A strict-correlation bound on the ground state of four electrons hopping on 9 sites of a diamond lattice

A finite lattice model has four spin-½ electrons, at most two per site. With coordinates in units of 1/√3, the sites are A (0,0,0), B (2,2,0), C (1,1,1), D (5,1,1), E (3,3,1), F (4,2,2), G (5,3,3), H (3,5,3), J (4,4,4). The screened pair energy 120 exp(−r/3)/r is rounded to w = 86, 43, 33, 24, 21, 17, 15, 9, 8 at squared distances r² = 1, 8/3, 11/3, 16/3, 19/3, 8, 9, 43/3, 16. A pair on one site has w = 130. A neutralizing background, −(4/9)Σ_j w_ij, gives the rounded site energies v = A −150, B −213, C −200, D −183, E −235, F −248, G −212, H −177, J −195. With n_i counting the particles on site i, the Hamiltonian is Ĥ = T + Σ v_i n_i + W, where W is the total repulsion and T hops with amplitude −t = −5 along the bonds AC, BC, BE, DF, EF, FG, GJ, HJ. E₀ is its lowest eigenvalue.

Bounds are rounded outwards (lower ones down, upper ones up). Gaps come from the printed numbers.

The pair energies are
    A   B   C   D   E   F   G   H   J
A 130  43  86  15  21  17   9   9   8
B     130  86  33  86  43  21  21  17
C         130  24  43  33  17  17  15
D             130  43  86  43  17  21
E                 130  86  43  43  33
F                     130  86  33  43
G                         130  43  86
H                             130  86
J                                 130

Upper bounds. Without hopping, the best configuration (list of occupied sites) is ABFJ, with repulsion 43 + 17 + 8 + 43 + 17 + 43 = 171 and site energy −806, so E₀ ≤ −635. A trial vector from diagonalizing 1296 states of least |S_z| gives E₀ ≤ −644.60, with ⟨n⟩ = A 0.52, B 0.45, C 0.48, D 0.34, E 0.54, F 0.66, G 0.05, H 0.07, J 0.90 (rounding makes them total 4.01). Gaps are relative to the 9.60 that hopping gains.

Lower bounds. For any potential u, Ĥ = (T + Σ (v_i + u_i) n_i) + (W − Σ u_i n_i). The first part describes free fermions, and is at least the sum of its lowest filled levels, which are rounded down here. The second is classical, and is at least its minimum over the 414 configurations.
1. Take u = 0. The filled levels sum to −2·250.69 − 2·234.55 = −970.48. The classical minimum is 136, at ADGH. So E₀ ≥ −834.48 (gap 1978%).
2. Take u = −v, which leaves bare hopping. The filled levels sum to −2·10.08 − 2·7.75 = −35.66. The classical minimum is 171 − 806 = −635, at ABFJ. So E₀ ≥ −670.66 (gap 271%).
3. Take the mean field of the trial occupations, Σ_{j≠i} w_ij ⟨n_j⟩ + 65⟨n_i⟩, rounded and shifted: u = (0, 67, 53, 28, 82, 78, 71, 27, 11). The filled levels sum to −2·185.30 − 2·173.38 = −717.36. The classical minimum is 206 − 233 = −27, at CEGH. So E₀ ≥ −744.36 (gap 1039%).
4. Maximize over u, which is Kohn–Sham theory with the strictly correlated functional, and round: u = (0, 66, 55, 34, 88, 103, 74, 32, 45). The filled levels sum to −2·156.11 − 2·154.54 = −621.30. The classical minimum is 171 − 214 = −43, at ABFJ (tied with CDEJ and CEGH). So E₀ ≥ −664.30 (gap 205%).

Before u is rounded, mixtures of the free ground states and of the classical minima share one density, A 0.52, B 0.52, C 0.48, D 0.28, E 0.48, F 0.52, G 0.20, H 0.20, J 0.80 (uncertified). The determinant of the filled levels is itself a trial state, with energy at most −580.7, which is worse than not hopping at all. The gap of 19.70 has two sources: the trial vector lies 12.30 above step 4's sum of levels and 7.40 above its classical minimum. Eight of the vector's likeliest configurations are
configuration | repulsion W | Σu | W − Σu above its minimum | probability
ABFJ | 43 + 17 + 8 + 43 + 17 + 43 = 171 | 214 | 0 | 0.309
CDEJ | 24 + 43 + 15 + 43 + 21 + 33 = 179 | 222 | 0 | 0.224
CEFJ | 43 + 33 + 15 + 86 + 33 + 43 = 253 | 291 | 5 | 0.123
AEFJ | 21 + 17 + 8 + 86 + 33 + 43 = 208 | 236 | 15 | 0.080
BCFJ | 86 + 43 + 17 + 33 + 15 + 43 = 237 | 269 | 11 | 0.054
ADEJ | 15 + 21 + 8 + 43 + 21 + 33 = 141 | 167 | 17 | 0.049
ABFH | 43 + 17 + 9 + 43 + 21 + 33 = 166 | 201 | 8 | 0.031
ABDJ | 43 + 15 + 8 + 33 + 17 + 21 = 137 | 145 | 35 | 0.013

Changing the hopping, with u optimized anew and each gap relative to that hopping's gain:
t | E₀ ≥, with u = 0 | E₀ ≥, best u | E₀ ≤ | gap
2 | −830.8 | −645.27 | −636.37 | 650%
5 | −834.5 | −664.30 | −644.60 | 205%
15 | −869.0 | −731.95 | −696.07 | 59%
50 | −1086.3 | −976.72 | −925.64 | 18%
200 | −2139.0 | −2040.95 | −1982.25 | 4.4%